The dipole moment μ_y of thionyl fluoride from density matrices under an energy cap

Thionyl fluoride, F₂OS, has the SMILES FS(F)=O, whose order numbers its heavy atoms. The conformer taken has these (x, y, z) in Å and their images under x → −x: F1 (1.16, −0.21, 0.74), S2 (0, 0.51, −0.10), O4 (0, −0.10, −1.39). Ĥ is the Coulomb Hamiltonian of 10 electrons (32 more are frozen) in 8 orbitals: 12a′² 6a″² 13a′² 7a″² 14a′² of Hartree–Fock (RHF) in cc-pVDZ, and the 3 virtual combinations closest to the STO-3G space. Its rounded integrals define a finite-basis problem, not the continuum one. Energies are in mEh, with totals counted from E(RHF) = −671.196 Eh. The Fock levels are 12a′ −698 (37% on O4), 6a″ −672, 13a′ −602 (51% on O4), 7a″ −551 (77% on O4), 14a′ −494 (50% on O4), 8a″ 212 (64% on S2), 15a′ 271 (61% on S2) and 16a′ 482 (57% on S2). Percentages are uncertified weights of orbitals on atoms and, below, of vectors in excitations i → a of the RHF determinant (only the largest are listed).

ψ is the lowest of 606 ¹A′ states (in Cs), and A is the dipole moment μ_y, Σqy over all charges q, about the centre of nuclear charge (in D). Operators are projected on these states. Enclose ⟨A⟩ in ψ by semidefinite programs over the 583 elements of the one- and two-electron density matrices, given the electron number N, the spin S and an upper bound U on the energy. Bounds are rounded outwards. Widths are taken from the printed bounds; other table entries, intermediate steps and diagnostics use unrounded values.

The one-electron matrix of A has the rounded eigenvalues −2.25, −1.8, −1.4, 0.57, 0.74, 0.85, 1.33, 1.49, and the frozen electrons add −1.29. Filling the unrounded ones from either end with 5 pairs gives A₋ = −9.6 ≤ A ≤ A₊ = 8.7. Shell by shell, RHF gives −1.291 (frozen electrons) + 2×0.999 (12a′) + 2×1.308 (6a″) − 2×0.189 (13a′) + 2×0.635 (7a″) − 2×0.982 (14a′) ≈ 2.25. Every state has ⟨O†O⟩ ≥ 0 for O ~ aa (D), a†a† (Q) and a†a (G), and ⟨O†O + OO†⟩ ≥ 0 for aaa (T1) and a†aa (T2). For O ~ a†a that keep its spin and spatial symmetry, the eigenstate ψ also obeys 13 Brillouin equations ⟨[Ĥ, O]⟩ = 0 (B) and, being the lowest, stability, ⟨[O†, [Ĥ, O]]⟩ ≥ 0 (St). So ⟨A⟩ lies between the extremes of A over all density matrices that pass these tests and have ⟨Ĥ⟩ ≤ U; no gap is needed. With U = −46.66, from full CI, verified dual solutions give these intervals, whose widths are in units of 0.0625, the distance from RHF's 2.2511 to the uncertified true 2.1886:
conditions | largest block | seconds | energy ≥ | ⟨A⟩ | width
D and occupations ≤ 2 | 21 | 0.44 | −5101 | [−9.4, 8.7] | 290
DQ | 21 | 0.53 | −256 | [−1.5, 4.4] | 94
DQG | 34 | 1.2 | −50.8 | [1.85, 2.50] | 10
DQG + B | 34 | 1.1 | −50.8 | [2.08, 2.26] | 2.9
DQG + T1 + T2 | 260 | 37 | −46.84 | [2.12, 2.26] | 2.2
DQG + T1 + T2 + B | 260 | 41 | −46.84 | [2.171, 2.204] | 0.53

B removes 72% of the DQG width. It cannot raise the energy bound, since the relaxed set is closed under orbital rotations. T1 and T2 take the distance from that bound to U from 4.14 to 0.18, for which a square-root law predicts a width of 0.65×√(0.18/4.14) ≈ 0.14; it is 0.14. Keeping occupations between 0 and 2, DQG + B gives [2.06, 2.27] without D, [1.98, 2.32] without Q and [−1.0, 3.0] without G.

On states of this N and S, with the squares O†O sorted by O's spin, the DQG certificates read, with rounded multipliers, A − 1.85 ⪰ 0.0384(U − Ĥ) + squares, whose mean in ψ includes 48% from singlet G, 17% from triplet G and 17% from singlet Q; and 2.50 − A ⪰ 0.0392(U − Ĥ) + squares, whose mean in ψ includes 42% from singlet G, 22% from triplet G and 18% from singlet Q. DQG's extreme one-electron density matrices (uncertified) differ most in:
element | of A | at the minimum | in ψ | at the maximum
12a′–15a′ | 0.87 | −0.070 | −0.004 | 0.056
14a′–15a′ | 0.37 | 0.004 | 0.049 | 0.108
14a′–16a′ | 0.62 | −0.024 | 0.023 | 0.073
7a″–8a″ | 0.5 | −0.087 | −0.046 | −0.011
The minimum has |⟨[Ĥ, O]⟩| = 93 for the rotation of 12a′ into 15a′, and a violated doublet T2 condition, led by a†(7a″) a(7a″) a(8a″). The maximum has |⟨[Ĥ, O]⟩| = 85 for the rotation of 12a′ into 15a′, and a violated doublet T2 condition, led by a†(14a′) a(13a′) a(8a″).

Looser caps give these intervals, beside the extremes over genuine states under the same cap:
cap U | all ¹A′ states (uncertified) | DQG | DQG + B | DQG + B + St
none | – | [−9.6, 8.7] | [−9.0, 5.8] | [−4.5, 4.6]
0 (RHF) | [1.1, 3.3] | [1.0, 3.4] | [1.75, 2.50] | [1.75, 2.50]
−44.0 (CISD) | [1.93, 2.44] | [1.76, 2.59] | [2.05, 2.28] | [2.05, 2.28]
−46.66 (full CI) | [2.176, 2.201] | [1.85, 2.50] | [2.08, 2.26] | [2.08, 2.26]

Under the RHF and CISD caps, DQG + B gives a narrower interval than perfect knowledge of which density matrices belong to states would. With no cap, B and St leave 50% of DQG's interval, and B alone 81%. The RHF value, 2.2511, is first excluded by DQG + T1 + T2 + B, and that proves that correlation in this space lowers ⟨A⟩ by 0.047 to 0.081 D. ⟨A⟩ is positive, as DQG is the first to prove.